30 free fermions in a dodecomino

A B · ·
C D E F
G H I ·
J K L ·

A to L are unit squares. Spinless fermions fill the lowest 30 levels λₙ of the continuum −∇² in their union, which has hard walls. Bound each level and the total energy. How evenly do they spread?

Bounds are rounded outwards (lower ones down, upper ones up). Gaps and percentages come from the printed bounds.

With area 12, the Li–Yau bound on the sum is 2π×30²/12 ≥ 471.2. Cutting the region into rectangles, and freeing each side that isn't entirely wall, lowers every level. A rectangle's levels are π² times the sum of (half-waves/length)² along x and y:

piece | size | hard on | levels/π²
ABCD | 2×2 | left, top | (1/4)² + (1/4)² = 1/8; (1/4)² + (3/4)² = 5/8; (3/4)² + (1/4)² = 5/8; (3/4)² + (3/4)² = 9/8; (1/4)² + (5/4)² = 13/8; (5/4)² + (1/4)² = 13/8; (3/4)² + (5/4)² = 17/8; (5/4)² + (3/4)² = 17/8; (1/4)² + (7/4)² = 25/8; (5/4)² + (5/4)² = 25/8; (7/4)² + (1/4)² = 25/8; too high: (3/4)² + (7/4)² = 29/8
E | 1×1 | top | 0 + (1/2)² = 1/4; 1 + (1/2)² = 5/4; 0 + (3/2)² = 9/4; 1 + (3/2)² = 13/4; too high: 2² + (1/2)² = 17/4
F | 1×1 | right, bottom, top | (1/2)² + 1 = 5/4; (3/2)² + 1 = 13/4; too high: (1/2)² + 2² = 17/4
GHIJKL | 3×2 | left, right, bottom | (1/3)² + (1/4)² = 25/144; (2/3)² + (1/4)² = 73/144; (1/3)² + (3/4)² = 97/144; (2/3)² + (3/4)² = 145/144; 1 + (1/4)² = 17/16; 1 + (3/4)² = 25/16; (1/3)² + (5/4)² = 241/144; (4/3)² + (1/4)² = 265/144; (2/3)² + (5/4)² = 289/144; (4/3)² + (3/4)² = 337/144; 1 + (5/4)² = 41/16; (5/3)² + (1/4)² = 409/144; (1/3)² + (7/4)² = 457/144; too high: (4/3)² + (5/4)² = 481/144

Hard partitions raise every level:

piece | size | levels/π²
AB | 2×1 | (1/2)² + 1 = 5/4; 1 + 1 = 2; (3/2)² + 1 = 13/4; (1/2)² + 2² = 17/4; too high: 1 + 2² = 5
CDEGHIJKL | 3×3 | (1/3)² + (1/3)² = 2/9; (1/3)² + (2/3)² = 5/9; (2/3)² + (1/3)² = 5/9; (2/3)² + (2/3)² = 8/9; (1/3)² + 1 = 10/9; 1 + (1/3)² = 10/9; (2/3)² + 1 = 13/9; 1 + (2/3)² = 13/9; (1/3)² + (4/3)² = 17/9; (4/3)² + (1/3)² = 17/9; 1 + 1 = 2; (2/3)² + (4/3)² = 20/9; (4/3)² + (2/3)² = 20/9; 1 + (4/3)² = 25/9; (4/3)² + 1 = 25/9; (1/3)² + (5/3)² = 26/9; (5/3)² + (1/3)² = 26/9; (2/3)² + (5/3)² = 29/9; (5/3)² + (2/3)² = 29/9; (4/3)² + (4/3)² = 32/9; 1 + (5/3)² = 34/9; (5/3)² + 1 = 34/9; (1/3)² + 2² = 37/9; 2² + (1/3)² = 37/9; (2/3)² + 2² = 40/9; 2² + (2/3)² = 40/9; too high: (4/3)² + (5/3)² = 41/9
F | 1×1 | 1 + 1 = 2; too high: 1 + 2² = 5

Crouzeix–Raviart levels μₙ on triangles of diameter at most h give 1/λₙ ≤ 1/μₙ + (0.1893h)² (Liu). This proves λ₃₅ ≥ 43.9, which lets the Lehmann–Goerisch method turn 34 piecewise polynomial Ritz functions into lower bounds. Level by level, there are four lower bounds and two upper ones:

n | ≥ cut | ≥ enclosing 4×4 box | ≥ Liu | ≥ Lehmann | ≤ Ritz | ≤ partitioned
1 | 1.23 | 1.23 | 1.92 | 1.9277 | 1.9278 | 2.20
2 | 1.71 | 3.08 | 4.08 | 4.0952 | 4.0953 | 5.49
3 | 2.46 | 3.08 | 5.22 | 5.2467 | 5.2469 | 5.49
4 | 5.00 | 4.93 | 6.76 | 6.7872 | 6.7873 | 8.78
5 | 6.16 | 6.16 | 8.45 | 8.4975 | 8.4976 | 10.97
6 | 6.16 | 6.16 | 9.97 | 10.0436 | 10.0437 | 10.97
7 | 6.64 | 8.01 | 10.90 | 10.9628 | 10.9629 | 12.34
8 | 9.93 | 8.01 | 12.15 | 12.2265 | 12.2266 | 14.26
9 | 10.48 | 10.48 | 12.75 | 12.8275 | 12.8276 | 14.26
10 | 11.10 | 10.48 | 15.02 | 15.1202 | 15.1203 | 18.65
11 | 12.33 | 11.10 | 15.51 | 15.6103 | 15.6105 | 18.65
12 | 12.33 | 12.33 | 17.12 | 17.2681 | 17.2682 | 19.74
13 | 15.42 | 12.33 | 18.41 | 18.5811 | 18.5812 | 19.74
14 | 16.03 | 15.42 | 19.60 | 19.7392 | 19.7393 | 19.74
15 | 16.03 | 15.42 | 20.43 | 20.6290 | 20.6291 | 21.94
16 | 16.51 | 16.03 | 21.04 | 21.2229 | 21.2230 | 21.94
17 | 18.16 | 16.03 | 23.98 | 24.2612 | 24.2613 | 27.42
18 | 19.80 | 17.88 | 24.74 | 24.9977 | 24.9980 | 27.42
19 | 20.97 | 17.88 | 25.39 | 25.6273 | 25.6276 | 28.52
20 | 20.97 | 19.73 | 26.09 | 26.3928 | 26.3930 | 28.52
21 | 22.20 | 20.97 | 28.22 | 28.5938 | 28.5942 | 31.81
22 | 23.09 | 20.97 | 29.12 | 29.5018 | 29.5022 | 31.81
23 | 25.29 | 22.82 | 29.99 | 30.3680 | 30.3686 | 32.08
24 | 28.03 | 22.82 | 31.63 | 32.0675 | 32.0682 | 35.10
25 | 30.84 | 24.67 | 32.91 | 33.3628 | 33.3641 | 37.29
26 | 30.84 | 24.67 | 33.05 | 33.4932 | 33.4945 | 37.29
27 | 30.84 | 25.29 | 34.35 | 34.8245 | 34.8265 | 40.58
28 | 31.32 | 25.29 | 36.67 | 37.3009 | 37.3039 | 40.58
29 | 32.07 | 27.75 | 38.00 | 38.6267 | 38.6320 | 41.95
30 | 32.07 | 27.75 | 39.75 | 40.4580 | 40.4683 | 43.87

Below, bracketing sums the cut and partitioned columns, and the finer Liu row and the last row sum theirs. The other rows are separate runs. Rows with a polynomial degree use Lehmann–Goerisch and Ritz, on meshes that are plain or graded towards the re-entrant corners. Liu's totals are compared with the last upper bound.

method | size | total ≥ | total ≤ | gap/upper | time
bracketing | 4 and 3 pieces | 516 | 710 | 27% | –
Liu, h = 0.35 | 544 edges | 542.2 | – | 15% | 0.2 s
Liu, h = 0.088 | 9088 edges | 633.2 | – | 1.2% | 3.0 s
degree 2 | 161 functions | no bound, as Ritz value 34 is 47.12 | 677.2 | – | 20 ms
degree 3 | 385 functions | 605 | 644 | 6.1% | 90 ms
degree 3, graded | 589 functions | 613 | 644 | 4.8% | 0.1 s
degree 5, graded | 2281 functions | 640.661 | 640.690 | 0.0045% | 0.4 s

A uniform gas would have 2.50 particles per unit area. The trial determinant has these densities, uncertified:

2.20 2.19    ·    ·
2.71 3.16 2.68 1.59
2.61 3.15 2.63    ·
2.18 2.71 2.19    ·